Bounds on ground-state correlations in the Hubbard model on the chain at n = 1/3

Spin-½ electrons move on an infinite one-dimensional lattice. The bonds are j–(j+1). Each site has two bonds.

  H = −Σ_bonds t T_ij + Σ_sites U d_i,

with T_ij = Σ_σ (c†_iσ c_jσ + h.c.), n_i = n_i↑ + n_i↓ and d_i = n_i↑ n_i↓. Here t = 1 and U = 12. There are n = 1/3 electrons per site, and e is the ground-state energy per site. What can be proved about ⟨d_0⟩ and ⟨T_01⟩ and about other local means, in any ground state averaged over the translations and point symmetries of H?

Bounds and proved ranges are rounded outwards (lower ends down, upper ends up), and a tiny safety margin can shift even round values. Percentages and ratios come from the printed numbers.

Averaging also over spin rotations changes none of the means bounded here. The state's expectation values (moments) have the given density, and obey four more kinds of constraint. Minimizing and maximizing a mean over all symmetric moments that do so is a semidefinite program, whose dual certifies the range.

Positivity: ⟨O†O⟩ ≥ 0 for every O on one bond, and for all linear combinations of the following. Operators are taken from windows: those of radius 0 to 7, counted in bonds, around the site 0 hold 1, 3, 5, 7, 9, 11, 13 and 15 sites. The largest supplies c_i; b_i. That of radius 4 supplies S_i; {n_i, n_i²}; c_i c_i; c†_i c_j; c_i c_j; ñ_i c_j; S_i c_j; c†_i c_j c_j; S_i S_j; S_i c_l; ñ_i c_l. Here a pair i, j is a bond; l is two bonds from i; ñ_i = n_i − 1; b_iσ = (2n_i,−σ − 1)c_iσ; S is the spin. Adjoints and all spin components are included. Positivity is also imposed for all O on the sites 0 1 2. These involve 759 moments and give e ≥ −0.5821.

Energy: a ground state lies below every trial state. Uncorrelated sites, filled at random so as to minimize just the on-site terms, have energy 0. A Hartree–Fock state (local spins up to 0.17, a net spin of 0.17 per site) gives e ≤ −0.5513. Matrix-product states of bond dimension 16, 40 and 100 give e ≤ −0.5641, −0.5648 and −0.5650. So the moments' energy is held below −0.5650.

Stationarity: ⟨[H, O]⟩ = 0 for every number-conserving O. A search among O of low degree gave 16 independent equations with no new moments, raising the bound to −0.5817. An example follows. We write P_ij = c†_i↑ c†_i↓ c_j↓ c_j↑ + h.c., X_ij = Σ_σ (c†_iσ c_jσ + h.c.) n_i,−σ, Y_ij = Σ_σ (c†_iσ c_jσ + h.c.)(n_i,−σ − n_j,−σ)², S_ij = ½ c†_i σ c_j + h.c. (σ being the Pauli matrices) and R_kij = c†_k↑ c†_k↓ (c_i↓ c_j↑ + c_j↓ c_i↑) + h.c.
O = Σ_σ n_i,−σ c†_iσ c_jσ − h.c., with i = 2, j = 1, gives after merging equivalent terms
  4⟨d_1⟩ − ⟨n_1 n_2⟩ + 4⟨S_1·S_2⟩ + 2⟨P_12⟩ + 6⟨Y_12⟩ + ⟨X_02⟩ − 0.5⟨n_2 T_13⟩ + 2⟨S_2·S_13⟩ + ⟨R_213⟩ = 0.
From the best trial state's unrounded means these terms are about 0.004, −0.04, −0.09, 0.004, 0.19, 0.02, −0.02, −0.09 and 0.02, which cancel to two decimals. Without stationarity, the moments found at the lowest and highest ⟨d_0⟩ make it −0.10 and 0.23.

Stability: the state is a ground state of H − μN for some chemical potential μ, so ⟨O†[H − μN, O]⟩ ≥ 0. This is imposed for linear combinations of one-site operators from the window of radius 4. Since μ is unknown, they have to conserve N. For Hermitian O it is the sum rule ⟨[O, [H, O]]⟩ ≥ 0:
  O = d_0 gives 2⟨X_01⟩ ≥ 0;
  O = n_0 gives 2⟨T_01⟩ ≥ 0.

The table has the proved ranges as constraints are added, and then as some are weakened again.
constraints | ⟨d_0⟩ | ⟨T_01⟩ | seconds
single bonds and energy | 0.0000 to 0.0085 | 0.5649 to 0.6667 | <0.1
positivity and energy | 0.0000 to 0.0038 | 0.5649 to 0.6106 | 6
+ stationarity | 0.0000 to 0.0022 | 0.5650 to 0.5921 | 6
+ stability | 0.0000 to 0.0022 | 0.5650 to 0.5921 | 7
all four, with the mean-field ceiling −0.5513 | 0.0000 to 0.0032 | 0.5512 to 0.5921 | 7
no energy ceiling | 0.0000 to 0.1667 | −0.0001 to 0.5921 | 5
no energy ceiling and no stability | 0.0000 to 0.1667 | −0.5674 to 0.5921 | 6
For ⟨d_0⟩, stationarity narrows the range by 42%. With no ceiling it is 76 times as wide. For ⟨T_01⟩, stationarity narrows the range by 41%. With no ceiling it is 22 times as wide, and there stability cuts 49% of the range.

With all constraints, the proved ranges are these, beside uncertified values.
mean | bonds apart | proved range | best trial state | mean field
⟨d_0⟩ | 0 | 0.0000 to 0.0022 | 0.0010 | 0.0000
⟨T_01⟩ | 1 | 0.5650 to 0.5921 | 0.5773 | 0.5513
⟨T_02⟩ | 2 | 0.311 to 0.490 | 0.420 | 0.276
⟨T_03⟩ | 3 | 0.028 to 0.385 | 0.279 | 0.000
⟨T_04⟩ | 4 | −0.170 to 0.283 | 0.169 | −0.138
⟨S_0·S_1⟩ | 1 | −0.034 to 0.008 | −0.021 | 0.009
⟨S_0·S_2⟩ | 2 | −0.064 to 0.022 | −0.040 | 0.023
⟨S_0·S_3⟩ | 3 | −0.103 to 0.059 | −0.038 | 0.028
⟨S_0·S_4⟩ | 4 | −0.124 to 0.119 | −0.018 | 0.027
⟨n_0 n_1⟩ | 1 | 0.018 to 0.056 | 0.041 | 0.035
⟨n_0 n_2⟩ | 2 | 0.062 to 0.110 | 0.090 | 0.092
⟨n_0 n_3⟩ | 3 | 0.049 to 0.160 | 0.108 | 0.111
⟨n_0 n_4⟩ | 4 | 0.039 to 0.178 | 0.107 | 0.106
⟨P_01⟩ | 1 | −0.0015 to 0.0038 | 0.0018 | 0.0000
⟨P_02⟩ | 2 | −0.0021 to 0.0041 | 0.0012 | 0.0000
⟨P_03⟩ | 3 | −0.0034 to 0.0044 | 0.0006 | 0.0000

The sign of the spin correlation is left open for ⟨S_0·S_1⟩, ⟨S_0·S_2⟩, ⟨S_0·S_3⟩ and ⟨S_0·S_4⟩. The ranges exclude the mean-field value of ⟨T_01⟩, ⟨T_02⟩, ⟨T_03⟩, ⟨S_0·S_1⟩ and ⟨S_0·S_2⟩. The energy itself is known to 3.0% of the 0.5650 gained over the uncorrelated sites: −0.5817 ≤ e ≤ −0.5650.